Building Bazley's bound for ¹Σ⁺, ³Σ⁺ and ³Π in NB¹⁰⁺ at R = 0.3 bohr

Two electrons move in the continuum around fixed nuclei: N and B are a distance R apart, where R = 0.3. In atomic units Ĥ = h₁ + h₂ + 1/r₁₂, with h = −∇²/2 − 7/r_N − 5/r_B. Energies omit the nuclear repulsion, 35/0.3 ≈ 116.667. The point group is C∞v, of whose rotations about the z axis only multiples of 45° are used to sort the states. In each of the sectors ¹Σ⁺ (totally symmetric), ³Σ⁺ and ³Π (transforming like x), the levels are E₀ ≤ E₁ ≤ …, with each multiplet counted once. Which configurations carry the lower bound on E₀?

Bounds are rounded outwards (lower ones down, upper ones up). Gaps and percentages come from the printed numbers.

The states of h below −6 are counted by the eigenvalues above 1 of its Birman–Schwinger kernel. Expanding that in 1300 Sturmians, with a bound on the rest, shows that eigenvalue number 15 is at most 0.907, so there are only 14: 6×σ + 3×π + δ. Gaussian orbitals |i⟩ approximate those, and 3×σ + 2×π more, marked °, allow for correlation. Bounds on their residuals prove h ≥ Σ eᵢ|i⟩⟨i| − 6(1 − P), where P projects on all 21. These are the main ones used below, with their radius about the centre of charge, their mean inverse distance from each kind of centre (which shows where they sit) and their e:

orbital | √⟨r²⟩ | ⟨1/r_N⟩ | ⟨1/r_B⟩ | e
1σ | 0.238 | 6.67 | 4.41 | −42.768
2σ | 0.375 | 3.86 | 4.70 | −23.034
1π | 0.524 | 2.45 | 2.33 | −15.827
3σ | 0.713 | 2.12 | 1.78 | −13.541
4σ | 1.0 | 1.49 | 1.64 | −9.071
2π | 0.92 | 1.37 | 1.38 | −8.132
3π | 1.2 | 1.17 | 1.13 | −7.352
6σ | 1.5 | 1.05 | 0.94 | −6.583
7σ° | 0.66 | 4.24 | 5.86 | −2.016
5π° | 0.74 | 3.55 | 2.55 | −0.934
8σ° | 0.56 | 3.91 | 3.91 | −0.895
9σ° | 0.74 | 5.84 | 2.92 | 0.934

Without repulsion a configuration has its bare energy, the sum of its e. A state with an electron outside P is only known to lie above −42.768 − 6 = −48.768, a ceiling on every bound from these orbitals. Bazley's projection restores part of the repulsion: by Cauchy–Schwarz, 1/r₁₂ is at least the operator that is (Q r₁₂ Q)⁻¹ on a set Q of configurations and 0 elsewhere, so that replacement lowers every level. A bound is set either by an eigenvalue of the matrix inside Q or by something left outside. Q starts from the lowest configuration. Each later step adds the lowest one outside if that holds the bound down, and otherwise the one that gains most at that step. The first few give a certificate: with their bare energies D on a diagonal and a rounded matrix M ≥ Q r₁₂ Q, completing squares in D + M⁻¹ − x leaves as many negative ones as there are eigenvalues below x. That is done with the exact M⁻¹ and shown rounded, without terms under 0.0005, and rounding M and x can leave it a little below the table's row for the same configurations. The conclusions use each table's last row, and not these short certificates.

¹Σ⁺ has 9·10/2 (σ⊗σ) + 5·6/2 (π⊗π) + 1·2/2 (δ⊗δ) = 61 configurations. From above, 256 correlated Gaussians give −81.2164, which leaves 4.3196 to recover from bare (1σ)².

added to Q | its bare energy | bound set by | E₀ ≥ | recovered
(1σ)² | −42.768 − 42.768 = −85.536 | Q's matrix | −82.201 | 77.2%
1σ 3σ | −42.768 − 13.541 = −56.309 | Q's matrix | −82.104 | 79.5%
1σ 9σ° | −42.768 + 0.934 = −41.834 | Q's matrix | −82.008 | 81.7%
1σ 6σ | −42.768 − 6.583 = −49.351 | Q's matrix | −81.916 | 83.8%
(2σ)² | −23.034 − 23.034 = −46.068 | Q's matrix | −81.856 | 85.2%
2σ 7σ° | −23.034 − 2.016 = −25.050 | Q's matrix | −81.826 | 85.9%
2σ 4σ | −23.034 − 9.071 = −32.105 | Q's matrix | −81.789 | 86.7%
all 61 |  | Q's matrix | −81.565 | 91.9%

For the first three, with x = −82.024:

rows of M | rows of M⁻¹, to four decimals | diagonal of D + M⁻¹ − x
0.301  −0.078  −0.055 | 3.5263  0.4797  0.4363 | 0.0143
−0.078  0.687  −0.125 | 0.4797  1.5801  0.3847 | 27.2951
−0.055  −0.125  0.582 | 0.4363  0.3847  1.8421 | 42.0321

The quadratic form is about 42.032(v₃ + 0.010v₁ + 0.009v₂)² + 27.292(v₂ + 0.017v₁)² + 0.0015v₁². Outside Q nothing is below 1σ 2σ at −65.802, so E₀ ≥ −82.024, against the table's −82.008.

³Σ⁺ has 9·8/2 (σ⊗σ) + 5·4/2 (π⊗π) = 46 configurations. From above, 256 correlated Gaussians give −63.3385, which leaves 2.4635 to recover from bare 1σ 2σ.

added to Q | its bare energy | bound set by | E₀ ≥ | recovered
1σ 2σ | −42.768 − 23.034 = −65.802 | Q's matrix | −63.661 | 86.9%
1σ 4σ | −42.768 − 9.071 = −51.839 | Q's matrix | −63.626 | 88.3%
1σ 7σ° | −42.768 − 2.016 = −44.784 | Q's matrix | −63.564 | 90.8%
2σ 3σ | −23.034 − 13.541 = −36.575 | Q's matrix | −63.534 | 92.1%
2σ 8σ° | −23.034 − 0.895 = −23.929 | Q's matrix | −63.504 | 93.3%
2σ 9σ° | −23.034 + 0.934 = −22.100 | Q's matrix | −63.491 | 93.8%
2σ 6σ | −23.034 − 6.583 = −29.617 | Q's matrix | −63.474 | 94.5%
all 46 |  | Q's matrix | −63.393 | 97.8%

For the first three, with x = −63.569:

rows of M | rows of M⁻¹, to four decimals | diagonal of D + M⁻¹ − x
0.468  −0.090  −0.065 | 2.2475  0.3035  0.3775 | 0.0145
−0.090  0.965  −0.240 | 0.3035  1.1961  0.5290 | 12.9261
−0.065  −0.240  0.580 | 0.3775  0.5290  1.9853 | 20.7703

The quadratic form is about 20.770(v₃ + 0.018v₁ + 0.025v₂)² + 12.913(v₂ + 0.023v₁)² + 0.0010v₁². Outside Q nothing is below 1σ 3σ at −56.309, so E₀ ≥ −63.569, against the table's −63.564.

³Π has 9·5 (σ⊗π) + 5·1 (π⊗δ) = 50 configurations. From above, 256 correlated Gaussians give −56.5039, which leaves 2.0911 to recover from bare 1σ 1π.

added to Q | its bare energy | bound set by | E₀ ≥ | recovered
1σ 1π | −42.768 − 15.827 = −58.595 | Q's matrix | −56.793 | 86.2%
1σ 3π | −42.768 − 7.352 = −50.120 | Q's matrix | −56.740 | 88.7%
1σ 5π° | −42.768 − 0.934 = −43.702 | Q's matrix | −56.669 | 92.1%
1π 3σ | −15.827 − 13.541 = −29.368 | Q's matrix | −56.648 | 93.1%
1π 9σ° | −15.827 + 0.934 = −14.893 | Q's matrix | −56.639 | 93.5%
1π 6σ | −15.827 − 6.583 = −22.410 | Q's matrix | −56.632 | 93.9%
3σ 5π° | −13.541 − 0.934 = −14.475 | Q's matrix | −56.625 | 94.2%
all 50 |  | Q's matrix | −56.560 | 97.3%

For the first three, with x = −56.671:

rows of M | rows of M⁻¹, to four decimals | diagonal of D + M⁻¹ − x
0.555  −0.143  −0.083 | 1.9510  0.3396  0.4123 | 0.0270
−0.143  1.164  −0.282 | 0.3396  1.0236  0.5070 | 7.5746
−0.083  −0.282  0.625 | 0.4123  0.5070  1.8835 | 14.8525

The quadratic form is about 14.852(v₃ + 0.028v₁ + 0.034v₂)² + 7.557(v₂ + 0.043v₁)² + 0.0015v₁². Outside Q nothing is below 1σ 2π at −50.900, so E₀ ≥ −56.671, against the table's −56.669.

Taking out of the full Q every configuration with an orbital of one symmetry lowers the bounds by:

orbitals | ¹Σ⁺ | ³Σ⁺ | ³Π
σ | 3.971 (to bare (1σ)²) | 2.409 (to bare 1σ 2σ) | 2.035 (to bare 1σ 1π)
π | 0.105 | 0.023 | 2.035 (to bare 1σ 1π)
δ | under 0.001 | unused | 0.006

The full bounds took 10 s. In the vector that attains each (uncertified), the slack comes from the projected repulsion and from replacing h by e. Those two parts reach from the unrounded bound up to that vector's own true energy, and so need not add up to the gap to the Gaussians' upper bound. That gap is also given relative to the ionization energy (the ion's ground energy, from a separate trial function, less this level's upper bound: −42.766 + 81.216 = 38.450 for ¹Σ⁺, −42.766 + 63.338 = 20.572 for ³Σ⁺, −42.766 + 56.503 = 13.737 for ³Π).

sector | leading weights | true − projected repulsion | ⟨h₁ + h₂⟩ − bare | gap
¹Σ⁺ | (1σ)² 0.998, 1σ 3σ 0.00063, 1σ 2σ 0.00041 | 4.2625 − 3.9083 = 0.3542 | 0.0104 | 0.3486 (0.91%)
³Σ⁺ | 1σ 2σ 0.998, 1σ 4σ 0.00060, 1σ 7σ° 0.00032 | 2.4312 − 2.3827 = 0.0485 | 0.0107 | 0.0545 (0.26%)
³Π | 1σ 1π 0.996, 1σ 3π 0.0023, 1σ 5π° 0.00087 | 2.0480 − 1.9960 = 0.0520 | 0.0127 | 0.0561 (0.41%)